Counting the vibrational levels of ²³Na–⁸⁶Kr

Let ρ = r/(5.2 Å) > 0 be the scaled separation in ²³Na–⁸⁶Kr, and u = 1/ρ. Without rotation, in cm⁻¹,

H = −B d²/dρ² + V, B = 0.03437, V = −127.8u⁶ + 66.9u⁸ + 15.2u¹⁰.

B belongs to the reduced mass 18.14 daltons. V was fitted to counterpoise-corrected CCSD(T) energies in a diffuse triple-zeta basis from 4.2 to 11.6 Å (rms error 6% of the depth), so its coefficients are not the true long-range constants. The rounded numbers define H, whose continuum starts at 0.

Bound the number N of negative eigenvalues, and the scattering length of this model. All claims are about this model, not about experiment.

Bounds on the scattering length, and figures marked "at least" or "at most", are rounded outwards (lower ones down, upper ones up).

The substitution ψ(ρ) = ρφ(u) turns ⟨H⟩/B into ∫(φ′² + qφ²)du, where bound states have φ(0) = 0, and

q = V/(Bu⁴) ≈ −3718u² + 1946u⁴ + 442.2u⁶.

The long tail is now a finite well, since q ≥ 0 beyond u ≈ 1.19979. Bargmann's bound is the integral of u|q| over that well, about 1926.27 − 967.69 − 237.37 = 721.21, so N ≤ 721.

The curve Au¹⁰ − Cu⁶ is solvable at zero energy, by u·exp(−√(A/B)u⁴/4) times Laguerre polynomials, and gains a level each time C/√(AB) passes 5, 13, 21, …. It lies under V for A = 15 and C = 127.8, as 66.9u² + 0.2u⁴ ≥ 0. Then C/√(AB) = 177.99, so N ≤ 22.

By Sturm's oscillation theorem, N is the number of nodes of the solution of φ″ = qφ that decays into the repulsive wall; it need not vanish at u = 0. Enclose q between staircases and integrate from a point beyond which q ≥ 0. The higher staircase, started with φ = 0, raises H and can only lose nodes. The lower one, started with φ′ = 0, can only gain them. On 5 steps of 0.25, with the phase 0.25√(−q) of each step in units of π:

u | q at most | phase | nodes so far | q at least | phase | nodes so far
1.25 to 1 | 630 | – | 0 | −1330 | 2.90 | 3
1 to 0.75 | −1320 | 2.89 | 3 | −1510 | 3.09 | 6
0.75 to 0.5 | −800 | 2.25 | 5 | −1400 | 2.98 | 9
0.5 to 0.25 | −220 | 1.18 | 6 | −810 | 2.26 | 11
0.25 to 0 | 0 | – | 6 | −230 | 1.21 | 13

These staircases give 6 ≤ N ≤ 13. Once the two counts agree, no level crosses zero between the staircases, and the scattering length −5.2φ′(0)/φ(0) Å lies between theirs. Starting from u = 1.4:

steps | N | scattering length (Å) | time
16 | 9 to 11 | no bound | 20 ms
64 | 9 to 10 | no bound | 80 ms
256 | 10 | [47, 107] | 10 ms
1024 | 10 | [57, 70] | 60 ms
4096 | 10 | [61.6, 64.6] | 200 ms
16384 | 10 | [62.68, 63.40] | 800 ms

So ²³Na–⁸⁶Kr has exactly 10 vibrational levels in this model. Bargmann's integral is 72.1 times that, and the solvable curve has 12 too many. The semiclassical count, the integer part of ∫√(−q)du/π + 3/8 = 10.133, is right. Gribakin and Flambaum's estimate of the length is 19.4093(1 − tan 9.6327183π) = 63.231 Å, which is not excluded. Some other isotopes, with 16384 steps:

pair | B | semiclassical | N | scattering length (Å)
²³Na–⁸²Kr | 0.03473 | 10.08 | 10 | [91.4, 93.3]
²³Na–⁸⁴Kr | 0.03454 | 10.11 | 10 | [73.1, 74.2]

Gaps and ratios use the printed bounds unless stated. Intermediate decimals and uncertified values are each rounded from full precision.